TM gap above band 1 of a square photonic crystal of round rods, with plane group p4mm

Light in the plane of an infinite crystal obeys −∇²E = (2πν)² εE, for the field perpendicular to the plane, where ν is 1 over the vacuum wavelength. The cell is spanned by perpendicular vectors of length 1. With centres in fractional coordinates, ε = 4 in a disc of radius 0.2 centred at (1/2, 1/2); and ε = 1 elsewhere. Bound max ν₁(k) and min ν₂(k) over the Brillouin zone.

Bounds, including that on |k|, are rounded outwards (lower ones down, upper ones up). So are the percentages that bound gap/midgap, which come from the printed bounds on ν.

Wave vectors are listed in the reciprocal basis, so exp(2πi G·r) is periodic for integers G = (h, j), and |G|² = h² + j². The discs fill f = π×0.2² ≈ 0.1257 of the cell. So ε has mean 1.377 and Fourier coefficients 3 × f F S, where F = 2J₁(x)/x at x = 2π|G| × radius, and S is the mean of exp(−2πi G·r) over the centres. These are the first few, with each entry calculated from unrounded values:

G | G² | x | F | S | coefficient
(1, 0) | 1 | 1.26 | 0.815 | −1 | −0.307
(1, 1) | 2 | 1.78 | 0.654 | 1 | 0.247
(2, 0) | 4 | 2.51 | 0.393 | 1 | 0.148
(2, 1) | 5 | 2.81 | 0.289 | −1 | −0.109
(2, 2) | 8 | 3.55 | 0.064 | 1 | 0.024
(3, 0) | 9 | 3.77 | 0.013 | −1 | −0.005
(3, 1) | 10 | 3.97 | −0.028 | 1 | −0.011

Write [g] for a function's matrix in the kept plane waves. Ritz's method, with [ε], gives upper bounds. By Cauchy–Schwarz, multiplication by a positive g is at least the operator that is [1/g]⁻¹ on those waves and 0 on the rest. Apply that to g = c − ε, with a constant c > 4. The omitted waves then decouple and see ε = c. So replacing [ε] by c − [1/g]⁻¹ gives lower bounds, so long as each omitted wave has |k + G|² ≥ cν².

For example, at k = (1/2, 0) keep the two waves with |k + G|² = 0.25, the next having 1.25. The better standing wave puts 0.1257 + 0.1024 of its square in the discs, so ν₁² ≤ 0.25/(0.2281×4 + 0.7719×1), or ν₁ ≤ 0.386. For ν = 0.359, c ≈ 9.699, and the replacement's larger eigenvalue is c − 1/(0.2281×0.17547 + 0.7719×0.11496) ≈ 1.933, at most |k|²/ν² ≈ 1.940. So ν₁ ≥ 0.359 there.

Symmetry and time reversal leave 1/8 of the zone, a triangle with corners Γ = (0, 0), X = (1/2, 0) and M = (1/2, 1/2). There |k| ≤ 0.708, so c = (least omitted |G| − 0.708)²/0.76², rounded down, serves up to ν = 0.76. Where a coarse search puts the edges:

waves | next G² | c | ν₁ at M | ν₂ at X | time
13 | 5 | 4.04 | [0.378, 0.462] | [0.419, 0.482] | 4 ms
45 | 16 | 18.7 | [0.4543, 0.4569] | [0.47979, 0.48073] | 9 ms
137 | 45 | 62.3 | [0.45632, 0.45671] | [0.48052, 0.48067] | 35 ms
349 | 113 | 170 | [0.456591, 0.456673] | [0.480621, 0.480654] | 0.2 s

With 349 waves, the symmetry points and corners have:

k | vacuum ν² | ν₁ | ν₂
Γ | 0, 1 (×4) | [0.000, 0.001] | [0.710, 0.711]
X | 1/4 (×2) | [0.371, 0.372] | [0.480, 0.481]
M | 1/2 (×4) | [0.456, 0.457] | [0.651, 0.652]

The quadratic form is convex in k. So on a triangle, the top Ritz value in the centre's lowest state is greatest at a corner, and bounds ν₁ from above. Five triangles give ν₁ ≤ 0.4710:

corners | its ν there
Γ, X, (1/4, 1/4) | 0.0399, 0.4170, 0.2961
(1/4, 1/4), X, (1/2, 1/4) | 0.3148, 0.3912, 0.4324
(1/4, 1/4), (1/2, 1/4), (3/8, 3/8) | 0.3104, 0.4338, 0.4174
(3/8, 3/8), (1/2, 1/4), (1/2, 3/8) | 0.4249, 0.4147, 0.4467
(3/8, 3/8), (1/2, 3/8), M | 0.4307, 0.4448, 0.4710

For ν₂, take the lower-bound form, replace it by its tangent in k at the centre, and add a large penalty, of rank one, on its own lowest state there. The least eigenvalue is then at most ν₂², and concave in k, so it's least at a corner. Five triangles give ν₂ ≥ 0.4323:

corners | its ν there
Γ, (1/4, 0), (1/4, 1/4) | 0.6950, 0.6109, 0.5997
(1/4, 0), (3/8, 1/8), (1/4, 1/4) | 0.6083, 0.5411, 0.6100
(1/4, 0), X, (3/8, 1/8) | 0.6045, 0.4395, 0.5424
(1/4, 1/4), X, (1/2, 1/4) | 0.5913, 0.4323, 0.5067
(1/4, 1/4), (1/2, 1/4), M | 0.5709, 0.5140, 0.5972

Now bisect the worst cell repeatedly, each half keeping its parent's bound if that is better.

triangles | max ν₁ ≤ | min ν₂ ≥ | gap/midgap ≥ | time
1 + 1 | 0.5694 | 0.4002 | not proved | 75 ms
5 + 5 | 0.4710 | 0.4323 | not proved | 0.4 s
20 + 20 | 0.4567 | 0.4795 | 4.8% | 1.8 s
20 + 80 | 0.4567 | 0.4806 | 5.0% | 6.0 s

So 0.4567 < ν < 0.4806 has no TM mode. Conversely ν₁ ≥ 0.456591 at M and ν₂ ≤ 0.480654 at X, which encloses both edges and limits the ratio to 5.2%. Before rounding, the cutoff's uncertainty in those two levels makes up nearly all of the enclosures' combined width. Those two Ritz states hold 81% and 12% of their electric energy where ε = 4.

TE modes fill this gap: band 1 runs from 0 at Γ to above 0.624 at M.

With 145 waves and other sizes:

radius | max ν₁ | min ν₂
0.17 | [0.487, 0.489] | [0.489, 0.490]
0.19 | [0.465, 0.467] | [0.483, 0.485]
0.21 | [0.447, 0.448] | [0.476, 0.477]
0.23 | [0.431, 0.432] | [0.467, 0.468]

Raising ε anywhere lowers every frequency, so 0.467 < ν < 0.476 stays free of TM modes even if each radius errs independently by up to 0.01.